Classical Heisenberg spins on the stuffed kagome lattice, with J₁, J₁′, J₂, J₂′ and J₃″

The infinite stuffed kagome lattice consists of the integer points (x, y), of type A where x and y are both even and B elsewhere, with metric R² = x² + xy + y². Each site has a classical unit vector S in three dimensions, and H = Σ J Sᵢ·Sⱼ, counting each pair once, with couplings labelled by symmetry class.

class | R² | example | pairs per site
1 | 1 | (0,0) to (1,0), A–B | 3/2
1′ | 1 | (1,0) to (0,1), B–B | 3/2
2 | 3 | (0,0) to (1,1), A–B | 3/2
2′ | 3 | (−1,0) to (0,1), B–B | 3/2
3″ | 4 | (−1,0) to (1,0), B–B, ends share 1 class-1 neighbour | 3/4

Bound the ground-state energy per site, E₀, for (J₁, J₁′, J₂, J₂′, J₃″) = (−5, −4, 1, −1, 1), (−10, 8, 5, 5, 3), (12, −3, −3, 4, 2) and (6, 1, 3, 1, 1).

Decimal bounds are rounded outwards (lower ones down, upper ones up). Gaps come from the printed bounds.

The Luttinger–Tisza method relaxes |S| = 1 on every site to ⟨|S|²⟩ = 1 on average. The energy is then a quadratic form in Fourier modes, so E₀ ≥ min λ(k), where λ is the lowest eigenvalue of Λ = ½ Σ J e^(ik·r), summed over the separations r from one sublattice to another. Here k·r = ux + vy, and the sublattices are those of (0,0), (0,1), (1,0) and (1,1). The nonzero upper entries are
Λ₁₂ = J₁ cos v + J₂ cos(2u−v)
Λ₁₃ = J₁ cos u + J₂ cos(u−2v)
Λ₁₄ = J₁ cos(u−v) + J₂ cos(u+v)
Λ₂₂ = J₃″ cos 2v
Λ₂₃ = J₁′ cos(u−v) + J₂′ cos(u+v)
Λ₂₄ = J₁′ cos u + J₂′ cos(u−2v)
Λ₃₃ = J₃″ cos 2u
Λ₃₄ = J₁′ cos v + J₂′ cos(2u−v)
Λ₄₄ = J₃″ cos(2u−2v)

Symmetric points of the zone, with some exact eigenvalues, are:
k₁ = (0°, 0°): J₃″ − J₁′ − J₂′ (×2), and two more
k₂ = (90°, 0°): J₁′ − J₂′ − J₃″, J₂′ − J₁′ − J₃″, and two more
k₃ = (−60°, 60°): (J₁′ − 2J₂′ − J₃″)/2 (×2), and two more

For (−5, −4, 1, −1, 1), in terms of each class's mean C = ⟨Sᵢ·Sⱼ⟩, the energy per site is E = −(15/2)C₁ − 6C₁′ + (3/2)C₂ − (3/2)C₂′ + (3/4)C₃″ ≥ −69/4. A squared sum of the spins a, b, c, … of a cluster is never negative, and averaging it over the cluster's symmetry images constrains these means. Brackets give the classes of its pairs. Elaborate squares can do better than simple ones, but are listed only where they match the best bound from λ.
On the right triangle a (−1,0), b (1,0), c (0,1) [bc in class 1′; ac in 2′; ab in 3″], ⟨|2c − a − b|²⟩ = 6 − 4C₁′ − 4C₂′ + 2C₃″, so L₁ = 3 − 2C₁′ − 2C₂′ + C₃″ ≥ 0.
On the triangle a (0,0), b (1,0), c (1,1) [ab in 1; bc in 1′; ac in 2], ⟨|a − 2b + c|²⟩ = 6 − 4C₁ − 4C₁′ + 2C₂, so L₂ = 3 − 2C₁ − 2C₁′ + C₂ ≥ 0. So E + 51/4 = (3/4)L₁ + (3/2)L₂ + (9/2)(1 − C₁) + (3/2)(1 − C₁′) ≥ 0.
In floating point, λ = −12.7614, −5.5208, −5.3584 at the symmetric points. The least found is −12.7614, at k₁. That is weaker than the bound so far.
Lyons and Kaplan fix ⟨|S|²⟩ on each type of site, so a shift of Λ’s diagonal that sums to zero costs unit spins nothing. Adding −3/4 on A and 1/4 on B lifts the least λ to −51/4, at k₁.
Collinear spins at azimuth k·r + φ on the site at r (one φ for each sublattice), with k = (0°, 0°), φ = (0°, 0°, 0°, 0°), all at polar angle 90° (as whenever none is given), have C = (1, 1, 1, 1, 1) and E = −51/4. So E₀ = −51/4. Relative to the size of the upper bound, the gaps were 35% (bonds) and 0 (squares).

For (−10, 8, 5, 5, 3), E = −15C₁ + 12C₁′ + (15/2)C₂ + (15/2)C₂′ + (9/4)C₃″ ≥ −177/4.
On a (−1,0), b (0,0), c (1,0), d (−1,1), e (0,1) [ab, bc, bd, be in 1; ad, ce, de in 1′; ae, cd in 2′; ac in 3″], ⟨|a − 2b + c + d + e|²⟩ = 8 − 16C₁ + 6C₁′ + 4C₂′ + 2C₃″, so L₃ = 4 − 8C₁ + 3C₁′ + 2C₂′ + C₃″ ≥ 0.
On (1,0), (0,1), (1,1) [all pairs in class 1′], ⟨|a + b + c|²⟩ = 3 + 6C₁′, so L₄ = 1 + 2C₁′ ≥ 0.
On (2,0), (0,1), (1,2) [ab, ac in 2; bc in 2′], ⟨|2a + b + c|²⟩ = 6 + 8C₂ + 2C₂′, so L₅ = 3 + 4C₂ + C₂′ ≥ 0.
On the centred triangle a (2,−1), b (0,0), c (1,0), d (1,1) [bc in 1; ac, cd in 1′; ab, bd in 2; ad in 2′], ⟨|a + b + c + d|²⟩ = 4 + 2C₁ + 4C₁′ + 4C₂ + 2C₂′, so L₆ = 2 + C₁ + 2C₁′ + 2C₂ + C₂′ ≥ 0.
On the sites of L₃, L₇ = ⟨|a − b + c + d + e|²⟩ = 5 − 8C₁ + 6C₁′ + 4C₂′ + 2C₃″ ≥ 0. So E + 507/32 = (33/16)L₃ + (3/8)L₄ + (3/4)L₅ + (9/4)L₆ + (3/32)L₇ ≥ 0.
Here λ = −10, −13.5748, −17.0723 at the symmetric points. The least found is −17.0723, at k₃. That is weaker than the bound so far. The eigenvector at (60°, −60°) would need |S|² = (2.029, 0.657, 0.657, 0.657) on the sublattices.
Adding 195/14 on A and −65/14 on B lifts the least λ to −14.6429, at k₁ and k₃. A grid of N steps along each reciprocal period misses at most B(2π/N)²/8, where B sums bounds on Λ's second derivatives in those phases. With B = 30, the grid N = 8192 (refined only where needed, in interval arithmetic) has the least λ = −14.64286, and so proves E₀ ≥ −14.6429.
Coplanar spins with k = (60°, −60°), φ = (0°, 0°, 0°, 180°) have C = (1/2, −1/2, −1, 1, −1/2) and E = −117/8. Noncoplanar spins with k = (59.7°, −60.5°), φ = (0°, 0°, 0°, 180°) and polar angles (90°, 90°, 108.9°, 71.1°) have C = (0.48188, −0.49964, −0.96400, 0.89405, −0.39557) and E ≤ −14.6385. So −14.6429 ≤ E₀ ≤ −14.6385. The gaps were 202% (bonds), 8.2% (squares) and 0.030% (Lyons–Kaplan).

For (12, −3, −3, 4, 2), E = 18C₁ − (9/2)C₁′ − (9/2)C₂ + 6C₂′ + (3/2)C₃″ ≥ −69/2.
On the centred triangle a (1,−1), b (−1,0), c (0,0), d (0,1) [ac, bc, cd in 1; ab, ad, bd in 2′], L₈ = ⟨|a + b + 2c + d|²⟩ = 7 + 12C₁ + 6C₂′ ≥ 0.
On the sites of L₆, L₉ = ⟨|b + 2c − a − d|²⟩ = 7 + 4C₁ − 8C₁′ − 4C₂ + 2C₂′ ≥ 0.
On the rhombus a (0,0), b (1,0), c (0,1), d (1,1) [ab, ac in 1; bc, bd, cd in 1′; ad in 2], L₁₀ = ⟨|2a + b + c − d|²⟩ = 7 + 8C₁ − 2C₁′ − 4C₂ ≥ 0.
On the sites of L₆, ⟨|b + c − a − d|²⟩ = 4 + 2C₁ − 4C₁′ − 4C₂ + 2C₂′, so L₁₁ = 2 + C₁ − 2C₁′ − 2C₂ + C₂′ ≥ 0.
On a (0,−1), b (−1,0), c (0,0), d (1,0), e (0,1) [ac, bc, cd, ce in 1; ab, de in 1′; ad, be in 2′; ae, bd in 3″], ⟨|a + b + 2c + d + e|²⟩ = 8 + 16C₁ + 4C₁′ + 4C₂′ + 4C₃″, so L₁₂ = 2 + 4C₁ + C₁′ + C₂′ + C₃″ ≥ 0. So E + 309/22 = (45/88)L₈ + (51/88)L₉ + (9/22)L₁₀ + (3/11)L₁₁ + (3/2)L₁₂ ≥ 0.
Here λ = −13.7162, −14.0333, −11.3707 at the symmetric points. The least found is −14.7485, at k = (57.3°, 0°). That is weaker than the bound so far. The eigenvector there would need |S|² = (1.960, 1.132, 0.454, 0.454) on the sublattices.
Adding 9 on A and −3 on B lifts the least λ to −13.2887, at k = (64.1°, 0°). With B = 23, the grid N = 8192 has the least λ = −13.28868, and so proves E₀ ≥ −13.2887, in 0.3 s.
Coplanar spins with k = (63.6°, 0°), φ = (0°, 180°, 180°, 180°) have C = (−0.629757, 0.629757, −0.094890, 0.094890, −0.069733) and E ≤ −13.2777. So −13.2887 ≤ E₀ ≤ −13.2777. The gaps were 160% (bonds), 5.8% (squares) and 0.083% (Lyons–Kaplan).

For (6, 1, 3, 1, 1), E = 9C₁ + (3/2)C₁′ + (9/2)C₂ + (3/2)C₂′ + (3/4)C₃″ ≥ −69/4.
On (−1,0), (0,0), (1,0) [ab, bc in 1; ac in 3″], ⟨|a + 2b + c|²⟩ = 6 + 8C₁ + 2C₃″, so L₁₃ = 3 + 4C₁ + C₃″ ≥ 0.
On (−1,0), (0,0), (0,1) [ab, bc in 1; ac in 2′], ⟨|a + 2b + c|²⟩ = 6 + 8C₁ + 2C₂′, so L₁₄ = 3 + 4C₁ + C₂′ ≥ 0.
On the sites of L₆, ⟨|a + 3b + c + d|²⟩ = 12 + 6C₁ + 4C₁′ + 12C₂ + 2C₂′, so L₁₅ = 6 + 3C₁ + 2C₁′ + 6C₂ + C₂′ ≥ 0. So E + 39/4 = (3/4)L₁₃ + (3/4)L₁₄ + (3/4)L₁₅ + (3/4)(1 + C₁) ≥ 0.
Here λ = −13.2877, −2.5414, −1 at the symmetric points. The least found is −13.2877, at k₁. That is weaker than the bound so far. The eigenvector at (0°, 0°) would need |S|² = (2.32, 0.56, 0.56, 0.56) on the sublattices.
Adding 69/4 on A and −23/4 on B lifts the least λ to −39/4, at k₁.
Collinear spins with k = (0°, 0°), φ = (0°, 180°, 180°, 180°) have C = (−1, 1, −1, 1, 1) and E = −39/4. So E₀ = −39/4. The gaps were 77% (bonds) and 0 (squares).